Certifying the spin gap of 5-aminopentadienal in the Pariser–Parr–Pople model

The molecule is C₅H₇NO, with the SMILES NC=CC=CC=O. Its seven heavy atoms, numbered in that order, have one π orbital each, and the six bonds are 1–2–…–7. The Hamiltonian is H = −t Σ hᵢⱼ + Σ εᵢnᵢ + U Σ nᵢ↑nᵢ↓ + Σ Vᵢⱼ(nᵢ − zᵢ)(nⱼ − zⱼ), where hᵢⱼ = Σσ (c†ᵢσ cⱼσ + h.c.) hops along a bond. Here t = 2.4 eV and U = 11.26 eV. The site energy εᵢ is −10 eV on nitrogen 1, −4 eV on oxygen 7, and 0 elsewhere. The core charge zᵢ is 2 on atom 1, and 1 elsewhere. The geometry is idealized as flat, with bonds of 1.4 Å and 120° angles; 1–2–3–4, 2–3–4–5, 3–4–5–6 and 4–5–6–7 are trans. The last sum has each pair of atoms once. At r Å apart, Vᵢⱼ is Ohno's form U/√(1 + (Ur/14.4)²) rounded to 0.01 eV, which at the shortest distances gives 7.59 eV at 1.40 Å, 5.25 eV at 2.425 Å and 3.67 eV at 3.704 Å.

For eight π electrons in this finite lattice model, E(S) is the lowest energy with total spin S. Which spin lies lowest, and by how much?

Bounds are rounded outwards (lower ones down, upper ones up). Gaps and percentages come from the rounded numbers.

The Hückel levels are −10.576, −5.435, −3.807, −1.780, 0.586, 2.752 and 4.260 eV, so eight free electrons close a shell below a gap of 2.366 eV. Atom by atom, the frontier orbitals are (0.14, −0.47, −0.48, 0.11, 0.56, 0.31, −0.33) at −1.780 eV and (0.13, −0.56, 0.01, 0.56, −0.15, −0.52, 0.27) at 0.586 eV.

S | multiplets | free electrons | E(S) ≤ (numerical eigenvector)
0 | 490 | −43.20 | −26.678
1 | 588 | −40.83 | −25.089
2 | 140 | −34.27 | −20.513
3 | 7 | −24.58 | −14.535

The trial states suggest Δ = E(1) − E(0) ≈ 1.589 eV, but a positive lower bound on Δ needs a lower bound on E(1) above −26.678 eV. We minimize ⟨H⟩ over moments for which ⟨A†B⟩ is a positive semidefinite matrix, and verify the dual solution in interval arithmetic. The sector enters as ⟨A†Z⟩ = 0 for Z = Σnᵢ − 8 and the total Sᶻ − S and S⁺, which annihilate a multiplet's top state. Rung 0 draws A and B from 1, cᵢσ, nᵢ, nᵢ↑nᵢ↓, cᵢ↑cᵢ↓ and the spins Sᵢ, and each later rung adds a family, all together with adjoints, spin-rotated images and i ↔ j.

rung | added | moments | seconds | E(0) ≥ | E(1) ≥ | Δ ≥ | Δ ≤
0 | – | 161 and 294 | 0.3 | −31.048 | −29.149 | −2.471 | 5.959
1 | nᵢ↓cᵢ↑ on the 7 atoms | 224 and 420 | 0.3 | −28.742 | −27.041 | −0.363 | 3.653
2 | c†c and cc on all 21 pairs (the D, Q and G conditions) | 854 and 2100 | 21 | −26.780 | −25.146 | 1.532 | 1.691
3 | Sᶻᵢcⱼ↑ + S⁻ᵢcⱼ↓ on the 6 bonds | 969 and 2330 | 24 | −26.775 | −25.146 | 1.532 | 1.686
4 | nᵢcⱼ↑ on the 6 bonds | 1174 and 2750 | 26 | −26.762 | −25.141 | 1.537 | 1.673
5 | c†ⱼ↓cᵢ↑cᵢ↓ on the 6 bonds | 1459 and 3320 | 32 | −26.746 | −25.135 | 1.543 | 1.657
6 | Sᶻᵢcₖ↑ + S⁻ᵢcₖ↓ on the 5 pairs i, k two bonds apart | 1728 and 3904 | 42 | −26.738 | −25.133 | 1.545 | 1.649

Rung 2 is the first to prove Δ > 0, and the last bracket is 6.5% as wide as the expected gap. For the other spins, rung 0 without the condition on S⁺ gives E(S) ≥ −23.524 eV for all S ≥ 2. So the ground state is a singlet, and these bounds put every other spin at least 1.545 eV higher. Here the sectors are small enough for verified Cholesky factorizations of H − E. With the numerical eigenvectors they give −26.6785 ≤ E(0) ≤ −26.6784 eV and −25.0898 ≤ E(1) ≤ −25.0897 eV, so 1.5886 ≤ Δ ≤ 1.5888 eV. The differences of each rung's two lower bounds, 1.701, 1.634, 1.629, 1.621, 1.611 and 1.605 eV from rung 1 on, are only estimates. At rung 2, a rotation-invariant mixture with only ⟨S²⟩ ≥ 2 has 854 moments and gives E(1) ≥ −25.334 eV, a loss of 0.188 eV. Keeping Sᶻ = 1 but dropping the condition on S⁺ gives −25.148 eV, a loss of 0.002 eV.

Some uncertified moments at rung 6, beside the trial states', are:

moment | S = 0, optimum | S = 0, trial | S = 1, optimum | S = 1, trial
⟨Sᶻ₁⟩ | 0.000 | 0.000 | 0.156 | 0.155
⟨Sᶻ₂⟩ | 0.000 | 0.000 | 0.242 | 0.247
⟨Sᶻ₃⟩ | 0.000 | 0.000 | 0.082 | 0.081
⟨Sᶻ₄⟩ | 0.000 | 0.000 | 0.101 | 0.098
⟨Sᶻ₅⟩ | 0.000 | 0.000 | 0.247 | 0.253
⟨Sᶻ₆⟩ | 0.000 | 0.000 | 0.011 | 0.006
⟨Sᶻ₇⟩ | 0.000 | 0.000 | 0.161 | 0.159
⟨h₁₂⟩ | 1.017 | 1.006 | 0.955 | 0.954
⟨h₂₃⟩ | 1.453 | 1.470 | 0.888 | 0.876
⟨h₃₄⟩ | 0.941 | 0.923 | 1.424 | 1.441
⟨h₄₅⟩ | 1.491 | 1.513 | 0.839 | 0.829
⟨h₅₆⟩ | 0.883 | 0.862 | 1.076 | 1.069
⟨h₆₇⟩ | 1.544 | 1.561 | 1.391 | 1.409
electrons per orbital at −3.807 | 1.941 | 1.947 | 1.897 | 1.899
electrons per orbital at −1.780 | 1.798 | 1.793 | 1.130 | 1.122
electrons per orbital at 0.586 | 0.263 | 0.255 | 0.945 | 0.939
electrons per orbital at 2.752 | 0.109 | 0.109 | 0.196 | 0.200